Three charges: a lower bound from the local energy, built term by term

Particles 1 and 2 move with masses 1 and 2 and charges −1 and −1, around a fixed particle 3 of charge 2. The distances of 1 and 2 from 3 are a and b, and from each other u. Throughout, ∇² stands for Σ∇ᵢ²/mᵢ and ∇f·∇g for Σ∇ᵢf·∇ᵢg/mᵢ, summed over the moving particles. E is the ground-state energy. In units with ħ = 1, in which the Coulomb energy of unit charges at unit distance is 1,
  H = −∇²/2 + V, with V = −2/a − 2/b + 1/u.
A large variational calculation gives E ≈ −4.63078 (computed), and the continuum starts at −4. The task is to prove a lower bound without a basis set.

The configurations are |a − b| ≤ u ≤ a + b. The cosines of the triangle's angles at 1, 2 and 3 are c₁ = (a² + u² − b²)/(2au), c₂ = (b² + u² − a²)/(2bu) and c = (a² + b² − u²)/(2ab). The lowest state is unique and has no nodes, so it is a function of a, b and u. With Δ = ∇²,
  |∇a|² = 1, |∇b|² = 1/2, |∇u|² = 3/2, ∇a·∇b = 0, ∇a·∇u = c₁, ∇b·∇u = c₂/2, Δa = 2/a, Δb = 1/b, Δu = 3/u.

The local energy of φ = exp(−S) is
  W = Hφ/φ = V + ΔS/2 − |∇S|²/2.
For any state ψ of this form, integration by parts gives ⟨ψ|H − W|ψ⟩ = ∫|∇ψ − ψ∇φ/φ|²/2 ≥ 0, so E ≥ inf W (Barta's inequality). Here S must be finite inside the region. It may have cusps, but no kink across a surface, which would add a delta function to W. W is concave in the coefficients of S, so optimizing them is a convex problem with one constraint for each configuration, and only a few constraints are active. Adding a multiple of f to S changes W at the rate Δf/2 − ∇S·∇f. It can raise the best bound by at most its coefficient times the sum of these rates, weighted by the active constraints' Lagrange multipliers. Limits are for ε → 0⁺. Where W diverges, the constraint is that its leading coefficient is not negative, and the rates are those of that coefficient. The rates use the printed coefficients. Multipliers and optimized values are only computed. The multipliers add up to 1, apart from those where W diverges, and negligible ones are left out. “Proved” means that W ≥ the bound, with its denominators cleared, was verified rigorously for all configurations by Bernstein subdivision. Proved bounds are rounded down, and the gaps and their percentages come from the bounds and E as printed.

Start with S = αa + βb + γu, for which
  W = (α − 2)/a + (β − 4)/(2b) + (3γ + 2)/(2u) − α²/2 − β²/4 − 3γ²/4 − αγc₁ − βγc₂/2.
With γ = 0, β = 4 and α = 2, E ≥ −6 is proved, which leaves a gap of 1.4 to the computed E.
At the optimum, the active constraints are:
  (1) a = 0.5, b = 1/ε + 0.5, u = 1/ε (particle 2 far away, in line on the same side of 3): W → −α²/2 + αγ − β²/4 − βγ/2 − 3γ²/4 + 2α − 4, multiplier 1
  (2) a = 0.5 + ε, b = ε, u = 0.5 (particle 2 at 3, in line on the same side of 3): εW → β/2 − 2, multiplier 4
Constraint (1) lies on a = ℓ, b = 1/ε + ℓ, u = 1/ε for some ℓ, where
  W → (α − 2)/ℓ − (α − γ)²/2 − (β + γ)²/4.

Each new term comes from a scan of simple ones, with constants sized from the variational wave function. Every candidate in turn is added, with all the coefficients roughly optimized, and one is picked by how much of the gap it closes, with a penalty for a long Δf. The other candidates shown are sampled afterwards, favouring those that gain, but leaving out any that beat it or nearly tie. Pairs of the candidates shown are tried too, though some may be skipped. A pair is kept only if it looks clearly better than those tried that include the term picked and have no tiny coefficient. The search also tries dropping a term that it added earlier, or changing any constant in it. These tries are reported only when they are adopted.

Round 1. About 190 candidates are tried for a term δf, including these:
  f = ab/(a + b + u), Δf = a/(b(a + b + u)) + 2b/(a(a + b + u)) − a(2 + c₂)/(a + b + u)² − 3ab/(u(a + b + u)²) − 2b(2 + c₁)/(a + b + u)² + 2ab(3 + 2c₁ + c₂)/(a + b + u)³.
  f = ln(1 + b² + u²), Δf = 2(6 + a² + 4b² + 2u²)/(1 + b² + u²)².
  f = au/(10 + a + b + u), Δf = 3a/(u(10 + a + b + u)) + 2u/(a(10 + a + b + u)) + 2c₁/(10 + a + b + u) − a(6 + 2c₁ + c₂)/(10 + a + b + u)² − au/(b(10 + a + b + u)²) − 2u(2 + c₁)/(10 + a + b + u)² + 2au(3 + 2c₁ + c₂)/(10 + a + b + u)³.
With all the coefficients optimized again:
  f | rates at (1), (2) | weighted sum | best δ | bound
  ab/(a + b + u) | 0, 0.25 | 1 | 0.91 | −5.29
  ln(1 + b² + u²) | 0, 0 | 0 | no gain (meaning under about 1% of what is left to gain)
  au/(10 + a + b + u) | 0, −0.0010 | −0.004 | no gain
Keep ab/(a + b + u), so that S = αa + βb + γu + δab/(a + b + u).
With δ = 0.9, γ = 0, β = 3.55 and α = 1.61, E ≥ −5.3 is proved, which leaves a gap of 0.67.
At the optimum, the active constraints are:
  (1) a = 2/ε, b = 1/ε, u = 1/ε (both far away, in line on the same side of 3): W → −α²/2 − αγ − β²/4 + βγ/2 − βδ/4 − 3γ²/4 + γδ/4 − δ²/16, multiplier 0.66
  (2) a = 1/ε², b = 1/ε, u = 1/ε² + 1/ε (both far away, in line on opposite sides of 3): W → −α²/2 − αγ − β²/4 − βγ/2 − βδ/4 − 3γ²/4 − γδ/4 − δ²/16, multiplier 0.34
  (3) a = 1/ε + ε, b = ε, u = 1/ε (particle 2 at 3, particle 1 far away, in line on the same side of 3): εW → β/2 + δ/4 − 2, multiplier 2.9
  (4) a = 0.66ε, b = ε, u = 1.66ε (both at 3, in line on opposite sides of 3): the coefficient of 1/ε in W, multiplier 1.1

Round 2. About 190 candidates are tried for a term ηf, including these:
  f = ln(0.5 + a²), Δf = 6/(0.5 + a²) − 4a²/(0.5 + a²)².
  f = 1/(10 + a + b + u), Δf = −2/(a(10 + a + b + u)²) − 1/(b(10 + a + b + u)²) − 3/(u(10 + a + b + u)²) + 2(3 + 2c₁ + c₂)/(10 + a + b + u)³.
  f = ln(5 + (b − u)²), Δf = 2(b − u)/(b(5 + (b − u)²)) − 6(b − u)/(u(5 + (b − u)²)) + 2(2 − c₂)/(5 + (b − u)²) + 4(b − u)²(c₂ − 2)/(5 + (b − u)²)².
  f = ln(3 + a + b + u), Δf = 2/(a(3 + a + b + u)) + 1/(b(3 + a + b + u)) + 3/(u(3 + a + b + u)) − (3 + 2c₁ + c₂)/(3 + a + b + u)².
  f = a/(5 + b + u), Δf = 2/(a(5 + b + u)) − a/(b(5 + b + u)²) − 3a/(u(5 + b + u)²) − 2c₁/(5 + b + u)² + 2a(2 + c₂)/(5 + b + u)³.
  f = (a − b)²/(5 + a + b)², Δf = 4(a − b)/(a(5 + a + b)²) − 2(a − b)/(b(5 + a + b)²) + 3/(5 + a + b)² − 4(a − b)²/(a(5 + a + b)³) − 2(a − b)²/(b(5 + a + b)³) − 4(a − b)/(5 + a + b)³ + 9(a − b)²/(5 + a + b)⁴.
With all the coefficients optimized again:
  f | rates at (1), (2), (3), (4) | weighted sum | best η | bound
  ln(0.5 + a²) | 0, 0, 0, 0 | 0 | no gain
  1/(10 + a + b + u) | 0, 0, 0, −0.029 | −0.032 | −15 | −5.05
  ln(5 + (b − u)²) | 0.6, 0, 0, 0 | 0.40 | no gain
  ln(3 + a + b + u) | 0, 0, 0, 0.97 | 1.1 | 0.48 | −5.06
  a/(5 + b + u) | 0, 0, 0, 0.30 | 0.33 | 1.4 | −5.09
  (a − b)²/(5 + a + b)² | 0, 0, 0, 0 | 0 | no gain
Keep 1/(10 + a + b + u), so that S = αa + βb + γu + δab/(a + b + u) + η/(10 + a + b + u).
With η = −15, δ = 1.3, γ = −0.08, β = 3.35 and α = 1.4, E ≥ −5.06 is proved, which leaves a gap of 0.43.
At the optimum, the active constraints are:
  (1) a = 6.8, b = 0.8, u = 6 (in line on the same side of 3): multiplier 0.56
  (2) a = 0.195, b = 0.262, u = 0.457 (in line on opposite sides of 3): multiplier 0.23
  (3) a = 0.83, b = 0.17, u = 1 (in line on opposite sides of 3): multiplier 0.21
  (4) a = 1/ε + ε, b = ε, u = 1/ε (particle 2 at 3, particle 1 far away, in line on the same side of 3): εW → β/2 + δ/4 − 2, multiplier 1.1

Round 3. About 190 candidates are tried for a term ζf, including these:
  f = (a − b)²/(1 + u), Δf = 4(a − b)/(a(1 + u)) − 2(a − b)/(b(1 + u)) + 3/(1 + u) − 3(a − b)²/(u(1 + u)²) + 2(a − b)(c₂ − 2c₁)/(1 + u)² + 3(a − b)²/(1 + u)³.
  f = ln(3 + (a − b)²), Δf = 4(a − b)/(a(3 + (a − b)²)) − 2(a − b)/(b(3 + (a − b)²)) + 3/(3 + (a − b)²) − 6(a − b)²/(3 + (a − b)²)².
  f = a²/(5 + b + u), Δf = 6/(5 + b + u) − a²/(b(5 + b + u)²) − 3a²/(u(5 + b + u)²) − 4ac₁/(5 + b + u)² + 2a²(2 + c₂)/(5 + b + u)³.
  f = (a − b)²/(5 + u), Δf = 4(a − b)/(a(5 + u)) − 2(a − b)/(b(5 + u)) + 3/(5 + u) − 3(a − b)²/(u(5 + u)²) + 2(a − b)(c₂ − 2c₁)/(5 + u)² + 3(a − b)²/(5 + u)³.
  f = (a − b)/(0.5 + u), Δf = 2/(a(0.5 + u)) − 1/(b(0.5 + u)) − 3(a − b)/(u(0.5 + u)²) + (c₂ − 2c₁)/(0.5 + u)² + 3(a − b)/(0.5 + u)³.
  f = (u − a)²/(1 + a + u)², Δf = −4(u − a)/(a(1 + a + u)²) + 6(u − a)/(u(1 + a + u)²) + (5 − 4c₁)/(1 + a + u)² − 4(u − a)²/(a(1 + a + u)³) − 6(u − a)²/(u(1 + a + u)³) − 4(u − a)/(1 + a + u)³ + 3(5 + 4c₁)(u − a)²/(1 + a + u)⁴.
With all the coefficients optimized again:
  f | rates at (1), (2), (3), (4) | weighted sum | best ζ | bound
  (a − b)²/(1 + u) | −0.35, 0.76, 0.014, −1 | −1.1 | −0.16 | −4.95
  ln(3 + (a − b)²) | 0.025, 0.35, −0.18, 0 | 0.057 | no gain
  a²/(5 + b + u) | −1.2, 0.39, 0.054, −0.5 | −1.1 | −0.19 | −4.96
  (a − b)²/(5 + u) | −0.039, 0.20, −0.031, −1 | −1.1 | −0.22 | −5.00
  (a − b)/(0.5 + u) | −0.10, 2.7, −0.22, 0 | 0.52 | 0.030 | −5.04
  (u − a)²/(1 + a + u)² | −0.014, −0.60, −0.011, 0 | −0.15 | −0.31 | −5.02
Keep (a − b)²/(1 + u), so that S = αa + βb + γu + δab/(a + b + u) + η/(10 + a + b + u) + ζ(a − b)²/(1 + u).
With ζ = −0.16, η = −30, δ = 0.5, γ = −0.29, β = 3.45 and α = 1.45, E ≥ −4.97 is proved, which leaves a gap of 0.34.
At the optimum, the active constraints are:
  (1) a = 3.15, b = 0.55, u = 2.6 (in line on the same side of 3): multiplier 0.52
  (2) a = 0.61, b = 0.18, u = 0.79 (in line on opposite sides of 3): multiplier 0.32
  (3) a = 0.225, b = 0.452, u = 0.677 (in line on opposite sides of 3): multiplier 0.16
  (4) a = ε + ε², b = ε², u = ε (both at 3, in line on the same side of 3): ε²W → β/2 + δ/4 − η/200 − 2, multiplier 0.87

Round 4. About 190 candidates are tried for a term κf, including these:
  f = (b − u)²/(2 + b + u)², Δf = 2(b − u)/(b(2 + b + u)²) − 6(b − u)/(u(2 + b + u)²) + 2(2 − c₂)/(2 + b + u)² − 2(b − u)²/(b(2 + b + u)³) − 6(b − u)²/(u(2 + b + u)³) + 8(b − u)/(2 + b + u)³ + 6(2 + c₂)(b − u)²/(2 + b + u)⁴.
  f = (b − u)²/(5 + b + u)², Δf = 2(b − u)/(b(5 + b + u)²) − 6(b − u)/(u(5 + b + u)²) + 2(2 − c₂)/(5 + b + u)² − 2(b − u)²/(b(5 + b + u)³) − 6(b − u)²/(u(5 + b + u)³) + 8(b − u)/(5 + b + u)³ + 6(2 + c₂)(b − u)²/(5 + b + u)⁴.
  f = u²/(0.5 + u), Δf = 9/(0.5 + u) − 9u/(0.5 + u)² + 3u²/(0.5 + u)³.
  f = (b − u)/(1 + a), Δf = 1/(b(1 + a)) − 3/(u(1 + a)) − 2(b − u)/(a(1 + a)²) + 2c₁/(1 + a)² + 2(b − u)/(1 + a)³.
  f = u²/(5 + u), Δf = 9/(5 + u) − 9u/(5 + u)² + 3u²/(5 + u)³.
With all the coefficients optimized again:
  f | rates at (1), (2), (3), (4) | weighted sum | best κ | bound
  (b − u)²/(2 + b + u)² | 0.45, −0.25, 0.053, 0 | 0.16 | 0.19 | −4.93
  (b − u)²/(5 + b + u)² | 0.19, −0.062, 0.016, 0 | 0.082 | 0.53 | −4.92
  u²/(0.5 + u) | 1.4, −1.2, −0.90, 0 | 0.2 | 0.25 | −4.91
  (b − u)/(1 + a) | −0.70, 1.8, 1.5, 0.5 | 0.89 | 0.26 | −4.85
  u²/(5 + u) | 0.88, −0.21, −0.10, 0 | 0.37 | 0.46 | −4.82
Keep u²/(5 + u), so that S = αa + βb + γu + δab/(a + b + u) + η/(10 + a + b + u) + ζ(a − b)²/(1 + u) + κu²/(5 + u).
With κ = 0.47, ζ = −0.21, η = −41.5, δ = 0.4, γ = −0.565, β = 3.386 and α = 1.386, E ≥ −4.831 is proved, which leaves a gap of 0.20.
At the optimum, the active constraints are:
  (1) a = 1.613, b = 0.363, u = 1.25 (in line on the same side of 3): multiplier 0.47
  (2) a = 0.59, b = 0.203, u = 0.793 (in line on opposite sides of 3): multiplier 0.43
  (3) a = 1/ε², b = 1/ε, u = 1/ε² + 1/ε (both far away, in line on opposite sides of 3): multiplier 0.1
  (4) a = ε + ε², b = ε², u = ε (both at 3, in line on the same side of 3): ε²W → β/2 + δ/4 − η/200 − 2, multiplier 0.56
  (5) a = ε, b = 1/ε + ε, u = 1/ε (particle 1 at 3, particle 2 far away, in line on the same side of 3): εW → α + δ/2 − 2ζ − 2, multiplier 0.31
  (6) a = 1/ε, b = 1/ε + ε, u = ε (particles 1 and 2 together, both far away): εW → 3γ/2 − 3δ/8 + 1, multiplier 0.027
  (7) a = ε², b = ε + ε², u = ε (both at 3, in line on the same side of 3): ε²W → α + δ/2 − η/100 − 2, multiplier 0.0098

Round 5. About 180 candidates are tried for a term νf, including these:
  f = au/(a + b + u), Δf = (a⁴ + 6a³b − 2a³u + 7a²b² − a²u² − 4ab²u − 2b⁴ + 6b²u² + 4bu³)/(2abu(a + b + u)²).
  f = ln(3 + a), Δf = 2/(a(3 + a)) − 1/(3 + a)².
  f = 1/(3 + a + u), Δf = −2/(a(3 + a + u)²) − 3/(u(3 + a + u)²) + (5 + 4c₁)/(3 + a + u)³.
  f = ln(10 + b² + u²), Δf = 2(60 + a² + 4b² + 2u²)/(10 + b² + u²)².
  f = (u − a)²/(1 + a + u)².
With all the coefficients optimized again:
  f | best ν | bound
  au/(a + b + u) | 0.34 | −4.788
  ln(3 + a) | 0.47 | −4.810
  1/(3 + a + u) | 0.55 | −4.820
  ln(10 + b² + u²) | 0.25 | −4.807
  (u − a)²/(1 + a + u)² | −0.23 | −4.818
Keep au/(a + b + u), so that S = αa + βb + γu + δab/(a + b + u) + η/(10 + a + b + u) + ζ(a − b)²/(1 + u) + κu²/(5 + u) + νau/(a + b + u).
With ν = 0.34, κ = 0.5, ζ = −0.21, η = −42, δ = 0.43, γ = −0.67, β = 3.456 and α = 1.23, E ≥ −4.794 is proved, which leaves a gap of 0.16.

So far, S = 1.23a + 3.456b − 0.67u + 0.43ab/(a + b + u) − 42/(10 + a + b + u) − 0.21(a − b)²/(1 + u) + 0.5u²/(5 + u) + 0.34au/(a + b + u)
gives E ≥ −4.794. The gap is 12% of the first one, and 26% of the binding energy. Optimized, all the terms give −4.788, and leaving out one that was added earlier would give:
  without ab/(a + b + u): −4.83
  without 1/(10 + a + b + u): −5.21
  without (a − b)²/(1 + u): −4.94
  without u²/(5 + u): −4.90

The search went further. Those steps are left out, as each gained little or was not proved, but they did lead to a better bound. The best one proved is E ≥ −4.767, which leaves a gap of 0.14, and comes from
  S = 1.263a + 3.42b − 0.674u + 0.49ab/(a + b + u) − 40/(10 + a + b + u) − 0.21(a − b)²/(1 + u) + 0.43u²/(5 + u) + 0.26au/(a + b + u) + 0.3 ln(10 + b² + u²).